Lowest energy at 2 flux quanta per cell in a rectangular lattice with plane group pg

A spinless charge in the infinite plane has H = (−i∇ − A)² + V, with

V = 0.1 C₁ + 0.1 C₂ − 0.1 C₃
C₁ = cos x
C₂ = sin x sin y
C₃ = sin 2x cos y

The coordinates are the phases bᵢ·r of the cell's reciprocal basis, so ∇² = ∂x² + 2∂y², with energies in units of ħ²b₁²/2m. Reciprocal vectors G = (h, j) have integer entries, and |G|² = h² + 2j². Lengths are in units of 1/b₁. The field B = curl A is uniform, and B times the cell's area is 2π × 2. Bound the bottom E₀ of the spectrum.

Bounds are rounded outwards (lower ones down, upper ones up) unless marked ≈, and the factors exp(−X/2) and √(1 − exp(−X)) below are rounded up. Percentages come from the printed numbers.

The cell's area is 4π²/√2, so B ≈ 0.45015816, and without V the Landau levels are (2n + 1)B. Term by term V ≥ −(0.1×1 + 0.1×1 + 0.1×1) = −0.3, and subdividing the cell proves V ≥ v = −0.195. Hence E₀ ≥ B + v ≥ 0.2551. By the diamagnetic inequality, E₀ is also at least its value with no field, which plane waves put above −0.0063. To mix the two, let K = (−i∇ − A)² ≥ B and write H = 0.9K + (0.1K + V). The bracket is at least the bottom of −0.1∇² + V, which plane waves put above −0.0485. So E₀ ≥ 0.9B − 0.0485 ≥ 0.3566, better than either.

Let P project on the lowest Landau level. It turns a wave exp(iG·r) into exp(−X/2) times a unitary, with X = |G|²/2B. These are the waves of V and V²:

wave | G² | sum of coefficients' sizes ≤ | X | exp(−X/2) ≤
C₁ | 1 | 1 | 1.1107 | 0.574
C₂ | 3 | 1 | 3.3322 | 0.189
C₃ | 6 | 1 | 6.66 | 0.036
C₄ = sin x cos y | 3 | 1 | 3.3322 | 0.189
C₅ = cos 2x | 4 | 1 | 4.44 | 0.109
C₆ = sin 2x sin y | 6 | 1 | 6.66 | 0.036
C₈ = cos x sin 2y | 9 | 1 | 10.0 | 0.007
C₉ = sin 3x cos y | 11 | 1 | 12.2 | 0.003
C₁₀ = cos 2x cos 2y | 12 | 1 | 13.3 | 0.002
C₁₁ = cos 4x | 16 | 1 | 17.8 | 0.001
C₁₂ = cos 3x sin 2y | 17 | 1 | 18.9 | 0.001
C₁₃ = cos 4x cos 2y | 24 | 1 | 26.7 | 0.001

So ‖PVP‖ ≤ 0.1×0.574 + 0.1×0.189 + 0.1×0.036 = 0.0799. Each wave leaks out of the level with amplitude √(1 − exp(−X)), so the squared coupling to higher levels is at most (0.1×0.819 + 0.1×0.982 + 0.1×1)² ≤ 0.0785. It's also at most ‖PV²P‖, and
V² = 0.01 − 0.01 C₄ + 0.0025 C₅ + 0.01 C₆ − 0.005 C₈ − 0.01 C₉ + 0.0025 C₁₀ − 0.0025 C₁₁ + 0.005 C₁₂ − 0.0025 C₁₃
makes that at most 0.01 + 0.01×0.189 + 0.0025×0.109 + 0.01×0.036 + 0.005×0.007 + 0.01×0.003 + 0.0025×0.002 + 0.0025×0.001 + 0.005×0.001 + 0.0025×0.001 ≤ 0.0127. The two blocks of H are at least B − 0.0799 ≥ 0.37025 and 3B + v ≥ 1.15547. The 2×2 matrix with that diagonal and squared coupling 0.0127 gives E₀ ≥ 0.3543, which is no improvement. From above, the level's Gaussian state damps each wave by exp(−X). Centred at (1, 0)π, where C₁ ≈ −1.00, C₂ ≈ 0 and C₃ ≈ 0, it gives E₀ ≤ 0.4173.

The unitaries for (1, 0) and (0, 1) commute up to exp(±2πi × 1/2), so they reduce to 2×2 clock and shift matrices, times phases exp(iθ₁) and exp(iθ₂). Now let P keep N levels. At each θ, Ritz's method gives an upper bound. Any E < (2N + 1)B + v is a lower one if no eigenvalue falls below it on subtracting [PV²P − (PVP)²]/[(2N + 1)B + v − E] (Schur). The best state's energy is stationary in θ, so a grid of half-spacing δ misses it by at most ½Σ|V(G)|(|h| + |j|)²δ² ≈ 0.700δ², an allowance that the lower bounds include.

N | (2N + 1)B + v | E₀ ≥ | E₀ ≤ | width/(B − E₀) | allowance for θ | time
1 | 1.16 | 0.3810 | 0.3898 | 14% | 6.6×10⁻⁵ | 1.3 s
2 | 2.06 | 0.3856 | 0.3897 | 6.6% | 6.6×10⁻⁵ | 1.4 s
4 | 3.86 | 0.3872 | 0.3885 | 2.1% | 7.3×10⁻⁶ | 1.8 s
8 | 7.46 | 0.38753 | 0.38767 | 0.22% | 7.3×10⁻⁶ | 2.3 s
32 | 29.07 | 0.3875620 | 0.3875694 | 0.012% | 7.3×10⁻⁶ | 6.6 s

So 0.3875620 ≤ E₀ ≤ 0.3875694, and the lattice lowers the energy by between 0.0625887 and 0.0625962. The table's percentages take B − E₀ as 0.0625887. The lowest level's upper bound alone finds 96% of the proved 0.0625887. At other fields:

flux quanta | B | E₀ | B − E₀
0 | 0 | [−0.0063, −0.0062] | [0.0062, 0.0063]
1 | 0.22508 | [0.1847, 0.1872] | [0.0378, 0.0404]
2 | 0.45015816 | [0.3875620, 0.3875694] | [0.0625887, 0.0625962]
4 | 0.90032 | [0.8150, 0.8152] | [0.0851, 0.0854]